The 2pπ level of SN²²⁺ at R = 0.15 bohr

An electron in ℝ³ has H = −½Δ − 16/r_A − 7/r_B in atomic units, with A and B fixed 0.15 apart. In ξ = (r_A+r_B)/0.15 and η = (r_B−r_A)/0.15, 2pπ has axial angular momentum m = 1, no node in ξ and no node in η. We enclose the 2pπ eigenvalue E.

Bounds are rounded outwards (lower ones down, upper ones up). Gaps and percentages come from the printed numbers, unless stated otherwise.

At R = 0 the level is the 2p state of charge 23, at −529/8. At large R, 2pπ becomes A's n = 2 parabolic state with n₁ = 0, n₂ = 0, at −32.

With E = −(800/9)p², 2r_Ar_B(H−E) splits into
X = −∂(ξ²−1)∂ + 1/(ξ²−1) + p²(ξ²−1) − 3.45ξ on ξ > 1 and Y = −∂(1−η²)∂ + 1/(1−η²) + p²(1−η²) − 1.35η on |η| < 1.
Let α be X's lowest eigenvalue, and β Y's lowest. Both grow with p, and they cancel at the p of 2pπ. So any p and λ with α ≥ λ ≥ −β prove E ≥ −(800/9)p², and the reverse inequalities prove the reverse.

For a lower bound take p = 0.82 and λ = −2.43, and put ν = 3.45/2p = 345/164 and x = 1.64(ξ−1). Expand in Laguerre functions, f = √x e^(−x/2) Σ cₖLₖ⁽¹⁾(x), whose squared norms go as the binomials C(k+1,1). X is the diagonal 3.28(k+1) − ν(ν−1) − 3.45, plus D†D with D = x d/dx + x/2 − 181/164, minus 0.82/(x+3.28). D†D is a sum of squares that link neighbouring k. The last term is −1/4 plus more squares, since f²x/(x+3.28) is the minimum of (f−d)² + xd²/3.28 over a second series d with coefficients dₖ. Dropping the squares that reach k ≥ 2 can only lower X + 2.43. It leaves a diagonal tail ≥ 6.24 and this form, exact in the proof and rounded here:
−0.3117c₀² + 5.937c₁² + (0.6037c₀ + 2c₁)² + 0.25(c₀ − d₀)² + 0.5(c₁ − d₁)² + 0.1524(d₀ − d₁)².
Gaussian elimination, here and below on the exact form, gives the pivots 0.402 (d₀), 0.147 (c₀), 0.534 (d₁), 0.404 (c₁). Each negative one counts an eigenvalue under λ, and with no negative pivot, α ≥ −2.43.

On series Σ (2l+1)uₗPₗ⁽¹⁾(η) of associated Legendre functions, Y − 2.43 has the form Σ C(l+1,2)[(2l+1)(l²+l−3.78)uₗ² + 1.35(l+2)(uₗ−uₗ₊₁)² + 0.6724(l+2)(l+3)(uₗ−uₗ₊₂)²/(2l+3)]. Dropping the squares that reach l ≥ 5 leaves a tail ≥ 26.22 and this symmetric 4×4 band matrix:
l | diagonal | to l+1 | to l+2 | pivot
1 | 0.3238 | −4.05 | −1.614 | 0.324
2 | 59.31 | −16.2 | −5.763 | 8.65
3 | 403.6 | −40.5 | – | 242
4 | 1506 | – | – | 1485
With no negative pivot, β ≥ 2.43 and E ≥ −(800/9)(0.82)² ≥ −59.77.

For an upper bound keep every square, but set the coefficients with k ≥ 2 or l ≥ 5 to zero, which can only raise α and β. At p = 0.815, λ = −2.45 and ν = 345/163, X + 2.45 gives
−0.3533c₀² + 5.813c₁² + (0.6166c₀ + 2c₁)² + 2(−0.3834c₁)² + 0.25(c₀ − d₀)² + 0.5(c₁ − d₁)² + 0.1534(d₀ − d₁)² + 0.4601d₁²,
which is about −0.64 at (d₀, c₀, d₁, c₁) = (4, 7, 0, −1), so α < −2.45. Y − 2.45 gives Σ C(l+1,2)[(2l+1)(l²+l−3.8)uₗ² + 1.35(l+2)(uₗ−uₗ₊₁)² + 0.664225(l+2)(l+3)(uₗ−uₗ₊₂)²/(2l+3)], which is about −0.62 at (u₁, u₂, u₃, u₄) = (11, 1, 0, 0). So β < 2.45 and E < −59.04.

Keeping N Laguerre and L Legendre terms, and tuning p, gives these bounds on E. The spreads are the distances between the two bounds on α, and on β, at the true p.
N | L | α spread | β spread | lower | upper | gap/(−E) | time
0 | 0 | – | – | −95.8 | none | – | 5 ms
2 | 2 | 0.005 | 0.6 | −68.2 | −59.4 | 15% | 6 ms
2 | 4 | 0.005 | 0.0002 | −59.589 | −59.525 | 0.11% | 8 ms
3 | 4 | 0.0003 | 0.0002 | −59.5525 | −59.5462 | 0.011% | 7 ms
4 | 6 | 3×10⁻⁵ | 1×10⁻⁸ | −59.54793 | −59.54751 | 0.00071% | 7 ms
5 | 6 | 5×10⁻⁶ | 1×10⁻⁸ | −59.547721 | −59.547658 | 0.00011% | 9 ms
6 | 6 | 9×10⁻⁷ | 1×10⁻⁸ | −59.547692 | −59.547679 | 2.2×10⁻⁵% | 7 ms
8 | 6 | 5×10⁻⁸ | 1×10⁻⁸ | −59.54768489 | −59.54768415 | 1.2×10⁻⁶% | 8 ms
The first row, with no squares, solves 4p + 1.725/p − 2.975625/p² = 3.05. With long cuts but one whole group of squares omitted, the bound is −77.9 without 1.35(1−η) (31% too low), −67.7 without p²(1−η²) (14% too low), −62.2 without D†D (4.5% too low) and −60.8 without the differences of the dₖ (2.1% too low).

Uncertified, the eigenfunctions of X and Y for 2pπ have ⟨ξ⟩ = 2.516, ⟨ξ²⟩ = 7.370, ⟨η⟩ = 0.141 and ⟨η²⟩ = 0.216. So ⟨1/r_A⟩ = (40/3)(2.516 + 0.141)/(7.370 − 0.216) = 4.95, ⟨1/r_B⟩ = (40/3)(2.516 − 0.141)/(7.370 − 0.216) = 4.43. Their unrounded values give ⟨−½Δ⟩ = 50.7 and, by the virial theorem, dE/dR = 59.

Changing B's charge at R = 0.15, cuts that reach a gap of 0.01% before rounding give:
Z_B | p | N | L | E
0 | 0.60 | 4 | 4 | [−32.003, −31.999]
1.75 | 0.66 | 4 | 4 | [−38.239, −38.235]
3.5 | 0.71 | 4 | 4 | [−44.912, −44.908]
5.25 | 0.76 | 4 | 4 | [−52.017, −52.013]
7 | 0.82 | 4 | 4 | [−59.551, −59.547]
8.75 | 0.87 | 3 | 4 | [−67.517, −67.510]
10.5 | 0.92 | 3 | 4 | [−75.917, −75.910]
The lowest m = 1 level is concave in Z_B, with slope −⟨1/r_B⟩, so the chords beside 7 prove 4.30 ≤ ⟨1/r_B⟩ ≤ 4.56.